The Jordan–Wigner solution of an XY model with three-spin terms on a square

Each site has a spin ½ with Pauli matrices X, Y, Z, and a string is a product of these. Enclose the lowest eigenvalue E₀ of
  (a) H = −X₁X₂ − X₂X₃ − X₃X₄ − X₁X₄ − Y₁Y₂ − Y₂Y₃ − Y₃Y₄ − Y₁Y₄ − X₁Z₂X₃ − X₂Z₃X₄ − X₁X₃Z₄ − Z₁X₂X₄
  (b) H = X₁X₂ + X₂X₃ + X₃X₄ + X₁X₄ − Y₁Y₂ − Y₂Y₃ − Y₃Y₄ − Y₁Y₄ − X₁Z₂X₃ − X₂Z₃X₄ − X₁X₃Z₄ − Z₁X₂X₄
  (c) H = −X₁X₂ − X₂X₃ + X₃X₄ + X₁X₄ − 2Y₁Y₂ − 2Y₂Y₃ − 3Y₃Y₄ − 3Y₁Y₄ − 2X₁Z₂X₃ − X₂Z₃X₄ − 2X₁X₃Z₄ − Z₁X₂X₄

Bounds, including intermediate ones, are rounded outwards (lower ones down, upper ones up). Percentages come from the rounded numbers as printed.

(a) Let aⱼ = Z₁⋯Zⱼ₋₁Xⱼ and bⱼ = Z₁⋯Zⱼ₋₁Yⱼ, which all anticommute and square to 1. The parity Π = Z₁Z₂Z₃Z₄ commutes with H. Then X₁X₂ = ia₂b₁, X₂X₃ = ia₃b₂, X₃X₄ = ia₄b₃, X₁X₄ = −ia₁b₄Π, Y₁Y₂ = ia₁b₂, Y₂Y₃ = ia₂b₃, Y₃Y₄ = ia₃b₄, Y₁Y₄ = −ia₄b₁Π, X₁Z₂X₃ = ia₃b₁, X₂Z₃X₄ = ia₄b₂, X₁X₃Z₄ = −ia₁b₃Π, Z₁X₂X₄ = −ia₂b₄Π. So H = Σ Mⱼₖ iaⱼbₖ in each sector. Rotating the a's and the b's separately makes M diagonal, so the levels are Σ ±ε over its singular values ε. The level −Σε has Π = sign det M, and each change of a sign flips Π.

For Π = 1, M = [[0, −1, 1, 1], [−1, 0, −1, 1], [−1, −1, 0, −1], [1, −1, −1, 0]] and MMᵀ = [[3, 0, 0, 0], [0, 3, 0, 0], [0, 0, 3, 0], [0, 0, 0, 3]], with characteristic polynomial x⁴ − 12x³ + 54x² − 108x + 81 = (x − 3)⁴. Its roots x = ε² give
  ε² = 3, so ε = √3, four times
As det M = 9, no mode need be excited. The lowest level is −√3 − √3 − √3 − √3 = −4√3 ≈ −6.9282.

For Π = −1, M = [[0, −1, −1, −1], [−1, 0, −1, −1], [−1, −1, 0, −1], [−1, −1, −1, 0]] and MMᵀ = [[3, 2, 2, 2], [2, 3, 2, 2], [2, 2, 3, 2], [2, 2, 2, 3]], with characteristic polynomial x⁴ − 12x³ + 30x² − 28x + 9 = (x − 9)(x − 1)³. Its roots x = ε² give
  ε² = 9, so ε = 3
  ε² = 1, so ε = 1, three times
As det M = −3, no mode need be excited. The lowest level is −1 − 1 − 1 − 3 = −6.

So E₀ = −4√3 ≈ −6.9282, and the ground state has Π = 1. The term-by-term bound, −12, is 73% too low.

(b) For Π = 1, M = [[0, −1, 1, −1], [1, 0, −1, 1], [−1, 1, 0, −1], [1, −1, 1, 0]] and MMᵀ = [[3, −2, 0, 2], [−2, 3, −2, 0], [0, −2, 3, −2], [2, 0, −2, 3]], with characteristic polynomial x⁴ − 12x³ + 38x² − 12x + 1 = (x² − 6x + 1)². Its roots x = ε² give
  ε² = 3 − 2√2, so 0.414 < ε < 0.415, twice
  ε² = 3 + 2√2, so 2.414 < ε < 2.415, twice
As det M = 1, no mode need be excited. The lowest level is at least −0.415 − 0.415 − 2.415 − 2.415 = −5.66 and at most −5.656.

For Π = −1, M = [[0, −1, −1, 1], [1, 0, −1, −1], [−1, 1, 0, −1], [−1, −1, 1, 0]] and MMᵀ = [[3, 0, −2, 0], [0, 3, 0, −2], [−2, 0, 3, 0], [0, −2, 0, 3]], with characteristic polynomial x⁴ − 12x³ + 46x² − 60x + 25 = (x − 5)²(x − 1)². Its roots x = ε² give
  ε² = 5, so ε = √5, twice
  ε² = 1, so ε = 1, twice
As det M = 5, the lowest mode must be excited. The lowest level is −1 − √5 − √5 + 1 = −2√5 ≈ −4.4721.

So −5.660 ≤ E₀ ≤ −5.656, and the ground state has Π = 1. The term-by-term bound, −12, is 112% deeper than this lower bound.

(c) For Π = 1, M = [[0, −2, 2, −1], [−1, 0, −2, 1], [−2, −1, 0, −3], [3, −1, 1, 0]] and MMᵀ = [[9, −5, 5, 4], [−5, 6, −1, −5], [5, −1, 14, −5], [4, −5, −5, 11]], with characteristic polynomial x⁴ − 40x³ + 466x² − 1320x + 1089 = (x² − 20x + 33)². Its roots x = ε² give
  ε² = 10 − √67, so 1.347 < ε < 1.348, twice
  ε² = 10 + √67, so 4.264 < ε < 4.265, twice
As det M = 33, no mode need be excited. The lowest level is at least −1.348 − 1.348 − 4.265 − 4.265 = −11.226 and at most −11.222.

For Π = −1, M = [[0, −2, −2, 1], [−1, 0, −2, −1], [−2, −1, 0, −3], [−3, −1, 1, 0]] and MMᵀ = [[9, 3, −1, 0], [3, 6, 5, 1], [−1, 5, 14, 7], [0, 1, 7, 11]], with characteristic polynomial x⁴ − 40x³ + 498x² − 2200x + 2401. Its roots x = ε² give
  1.26 < ε < 1.27, where it goes from about 9.8 to −13
  2.58 < ε < 2.59, where it goes from about −12 to 3.2
  3.26 < ε < 3.27, where it goes from about 10 to −14
  4.58 < ε < 4.59, where it goes from about −207 to 56
As det M = −49, no mode need be excited. The lowest level is at least −1.27 − 2.59 − 3.27 − 4.59 = −11.72 and at most −11.680.

So −11.720 ≤ E₀ ≤ −11.680, and the ground state has Π = −1. The term-by-term bound, −20, is 71% deeper than this lower bound.